Casimir bounds for Ni₉ as a 9-site fragment of the simple cubic lattice

All 9 sites are Ni²⁺ (s = 1). H = Σ J Sᵢ·Sⱼ over 11 bonds (model values, cm⁻¹):
J = 12 on 1–2, 1–3, 1–6, 2–4, 2–7, 4–8, 7–8
J = 8 on 3–4, 3–5, 6–7, 6–9
Bound E₀, the lowest of its 19,683 energies, by splitting H into solvable pieces.

Bounds are rounded outwards (lower ones down, upper ones up). Gaps, the slack and its shares come from the printed numbers.

If H is a sum of pieces, E₀ is at least the sum of their lowest eigenvalues. S(A) sums the spins on the sites A, so S(A)² = Σ s(s+1) + 2Σ Sᵢ·Sⱼ. Two such spins of sizes a and b, coupled to c (written a ⊗ b → c), have S(A)·S(B) = [c(c+1) − a(a+1) − b(b+1)]/2. Images are under (3 6)(4 7)(5 9).

Minimizing each bond, E₀ ≥ −7×12×1×(1 + 1) − 4×8×1×(1 + 1) = −232. That would need S₁·S(2,3,6) = −3×2 = −6, below its minimum −4.

A star is a site with some of its neighbours. A linear program shares the couplings among stars:
  12 S₂·S(1,4,7) ≥ −12×1×(3 + 1) = −48
  8 S₃·S(1,4,5) ≥ −8×1×(3 + 1) = −32; likewise S₆·S(1,7,9)
  4 S₁·S(3,6) ≥ −4×1×(2 + 1) = −12
  12 S₈·S(4,7) ≥ −12×1×(2 + 1) = −36
Pairs in several pieces get their full J: 8 + 4 = 12 on 1–3 (and pairs equivalent by symmetry). So E₀ ≥ −48 − 2×32 − 12 − 36 = −160. Bicliques such as S(1,4)·S(2,3) gain nothing.

Any state's mean energy bounds E₀ from above. A collinear state with 2, 3, 6, 8 down satisfies every bond and gives −7×12 − 4×8 = −116. In a coupled state Sᵢ acts as gᵢS(A) (projection theorem), with g = 1 at first. Joining A to B adds the energy K times the product S(A)·S(B), where K = Σ J gᵢgⱼ over the bonds between them:
  Align S(1,4,5) to 3: g = 1/3.
  Align S(2,8) to 2: g = 1/2.
  S(1,4,5) with S₃, 3 ⊗ 1 → 2: product (6 − 12 − 2)/2 = −4, K = 12×(1/3) + 2×8×(1/3) = 28/3, energy −112/3; g scales by (12 − 4)/6 = 4/3 and −1/3.
  S(1,3,4,5) with S₇, 2 ⊗ 1 → 3: product (12 − 6 − 2)/2 = 2, K = 0, energy 0; g scales by (6 + 2)/12 = 2/3 and 1/3.
  S(1,3,4,5,7) with S(2,8), 3 ⊗ 2 → 1: product (2 − 12 − 6)/2 = −8, K = 3×12×(8/27)×(1/2) + 2×12×(1/3)×(1/2) = 28/3, energy −224/3; g scales by (12 − 8)/2 = 2 and −1.
  S(1…5,7,8) with S₉, 1 ⊗ 1 → 2: product (6 − 2 − 2)/2 = 1, K = 0, energy 0; g scales by 1/2 and 1/2.
  S(1…5,7,8,9) with S₆, 2 ⊗ 1 → 1: product (2 − 6 − 2)/2 = −3, K = 12×(8/27) + 8×(1/3) + 8×(1/2) = 92/9, energy −92/3.
So E₀ ≤ −112/3 − 224/3 − 92/3 = −428/3, with S = 1.

method | certified E₀ | relative gap to −150.45
11 bonds | ≥ −232.00 | 54%
+ 25 stars | ≥ −160.00 | 6.3%
+ 3 bicliques | ≥ −160.00 | 6.3%
+ mixtures of S(A)², S(B)², S(A)·S(B) (0.2 s) | ≥ −160.00 | 6.3%
SDP, ⟨O†O⟩ ≥ 0 for O linear in the spins (21 moments, <0.1 s) | ≥ −232.01 | 54%
SDP, O quadratic (372 moments, 0.2 s) | ≥ −151.57 | 0.74%
collinear | ≤ −116.00 | 23%
coupled | ≤ −142.66 | 5.2%
diagonalization (blocks ≤ 750, 0.4 s) | −150.46 to −150.45 | 0

Uncertified ⟨Sᵢ·Sⱼ⟩, averaged over images, in the ground state (coupled state in brackets): −1.235 (−1.185) on 1–2, −1.269 (−1.111) on 1–3, −1.299 (−1.259) on 2–4, −1.079 (−1.167) on 3–4, −1.418 (−1.417) on 3–5, −1.418 (−1.259) on 4–8. The last split's slack, −150.45 + 160 = 9.55, divides among its pieces by how far their means in that state (from unrounded correlations) exceed their minima:
piece | mean | minimum | share with images
8 S₃·S(1,4,5) | −30.13 | −32 | 39%
12 S₂·S(1,4,7) | −46.0 | −48 | 21%
12 S₈·S(4,7) | −34.04 | −36 | 21%
4 S₁·S(3,6) | −10.15 | −12 | 19%

Diagonalization finds S = 1 for the ground state. It puts other total spins, led by 0, above −145.79, so at least 4.66 cm⁻¹ higher.